The vertical singlet–triplet gap of HSiO⁺, by partitioning

HSiO⁺ is linear, in the order H–Si–O along z. It has Si–H = 1.49 Å and Si–O = 1.50 Å. Ĥ is the Coulomb Hamiltonian of 10 electrons (12 more are frozen) in 9 orbitals: 5σ² 6σ² 7σ² 2π⁴ of Hartree–Fock (RHF) in cc-pVDZ, and the 4 virtual combinations closest to the STO-3G space. Its rounded integrals define a finite-basis problem, not the continuum one. Energies are in mEh, with totals counted from E(RHF) = −363.997 Eh. The Fock levels are 5σ −1556 (79% on O), 6σ −973 (54% on Si), 7σ −820 (71% on O), 2π −755 (80% on O), 8σ −122 (46% on Si), 3π −119 (81% on Si) and 9σ 460 (62% on Si). Percentages are uncertified weights of orbitals on atoms and, below, of vectors in excitations i → a of the RHF determinant (only the largest are listed). The active orbitals are then relaxed to minimize the mean energy of the two states below (CASSCF), and keep their names.

Bound G = E(triplet) − E(singlet) between the lowest states of each spin in these orbitals (labels in C₂v), from growing sets of perturbatively selected configurations. Bounds are rounded outwards. Widths are taken from the printed bounds; other table entries, intermediate steps and diagnostics use unrounded values.

As an exception, the bounds on G come from the printed bounds on the two energies. The Ritz bound U is rounded up.

Each set starts from the heaviest configuration in its spin's lowest state, as found by an untimed diagonalization. The kept configurations give a Ritz bound U, with residual r. Replacing Ĥ's block among the others by anything smaller gives a lower bound, as a small Schur complement. Two choices are a flat floor q, and a scaled diagonal U + κ(D − U), with D each configuration's mean energy. The best q and κ are found from that whole block, and proved by Cholesky factorizations. For small r, the scaled bound is usually about U − e₂/κ, where e₂ = Σr²/(D − U) is the second-order correction.

The singlet (1436 ¹A₁ states) starts from RHF's occupations. Its largest second-order terms are 75.4 (2π² → 3π²), 37.4 (7σ 2π → 8σ 3π) and 18.7 (7σ 2π → 3π 9σ). With a residual norm of 495.96 and q = 121, the flat bound is 65.41 − √(55.59² + 495.96²) ≈ −433.7.
kept | ms | U | ‖r‖ | q | flat bound | e₂ | κ | scaled bound | state that limits κ
1 | 790 | 9.9 | 496 | 121 | −433.7 | 193 | 0.20 | −365.5 | 68% 2π → 3π
6 | 770 | −46.2 | 374 | 126 | −346.0 | 88.2 | 0.28 | −253.2 | 64% 2π → 3π
26 | 760 | −99.9 | 285 | 474 | −284.9 | 35.9 | 0.49 | −187.9 | 29% 7σ² 2π² → 8σ² 3π²
101 | 750 | −126.9 | 159 | 718 | −178.7 | 8.51 | 0.55 | −144.5 | 26% 7σ² 2π² → 8σ² 3π²
261 | 860 | −134.0 | 84.6 | 1004 | −142.0 | 2.07 | 0.57 | −138.2 | 27% 2π³ → 8σ² 3π
646 | 1600 | −135.94 | 28.3 | 1092 | −136.74 | 0.188 | 0.62 | −136.28 | 29% 7σ² 2π² → 8σ² 3π²
With 261 kept, the scaled bound is 2.1 under the uncertified −136.142, and the flat one 5.9. Plain U − e₂ is no bound: with 6 kept it gives −134.4, above that −136.142.

The triplet (1880 ³A₁ states) starts from 2π → 3π. Left outside is a state that is 80% 7σ → 8σ, too low for a useful κ. With a residual norm of 468.61 and q = 156, the flat bound is 165.15 − √(9.15² + 468.61²) ≈ −303.6.
kept | ms | U | ‖r‖ | q | flat bound | e₂ | κ | scaled bound | state that limits κ
1 | 870 | 174.4 | 469 | 156 | −303.6 | – | – | – | 80% 7σ → 8σ
7 | 1700 | 128.6 | 359 | 158 | −365.9 | 76.0 | 0.08 | −298.5 | 76% 7σ → 8σ
33 | 1600 | 89.9 | 294 | 181 | −393.1 | 40.3 | 0.23 | −157.7 | 73% 7σ → 8σ
113 | 1600 | 57.2 | 171 | 550 | −124.2 | 11.4 | 0.53 | 30.3 | 25% 7σ 2π → 8σ 3π
331 | 1700 | 47.7 | 90.1 | 581 | −107.4 | 2.53 | 0.56 | 42.4 | 31% 7σ 2π² → 8σ 3π²
854 | 3200 | 44.96 | 26.2 | 603 | −134.46 | 0.178 | 0.61 | 44.63 | 36% 6σ 2π² → 8σ 3π²
With 331 kept, the scaled bound is 2.4 under the uncertified 44.767, and the flat one 150. Plain U − e₂ is no bound: with 7 kept it gives 52.6, above that 44.767. Ignoring the signs outside the kept 331, as Gershgorin's discs do, would cut κ from 0.56 to −0.52.

Factorizations show that no other symmetry of either spin in this space falls below its bound. Row by row, with the better lower bound, G lies in [−313.5, 539.9], [−252.3, 381.8], [−57.8, 277.8], [157.2, 201.7], [176.4, 185.9] and [180.57, 181.24]. The last is [4.913, 4.932] eV, with a width of 0.37% of the uncertified |G| = 180.9 mEh. In this space the singlet is lower, as row 4 is the first to show.

Varying Si–O, with new orbitals and about 45% kept:
Si–O | singlet | energy | triplet | energy | G
1.30 Å | ¹A₁, 91% RHF's occupations | [−46.99, −46.80] | ³A₁, 91% 2π → 3π | [201.46, 201.70] | [248.26, 248.69]
1.50 Å | ¹A₁, 88% RHF's occupations | [−136.28, −135.94] | ³A₁, 90% 2π → 3π | [44.63, 44.96] | [180.57, 181.24]
1.80 Å | ¹A₁, 75% RHF's occupations | [−94.69, −94.13] | ³A₁, 81% 2π → 3π | [12.33, 12.86] | [106.46, 107.55]
2.00 Å | ¹A₁, 62% RHF's occupations | [−45.52, −44.88] | ³B₁, 80% 2π → 8σ | [18.99, 19.55] | [63.87, 65.07]
2.40 Å | ¹A₁, 37% 2π 7σ → 3π 8σ | [44.59, 44.77] | ³B₁, 86% 2π → 8σ | [26.141, 26.205] | [−18.629, −18.385]

So G falls at each step from 1.30 Å to 2.40 Å, and it has opposite signs at 2.00 Å and 2.40 Å.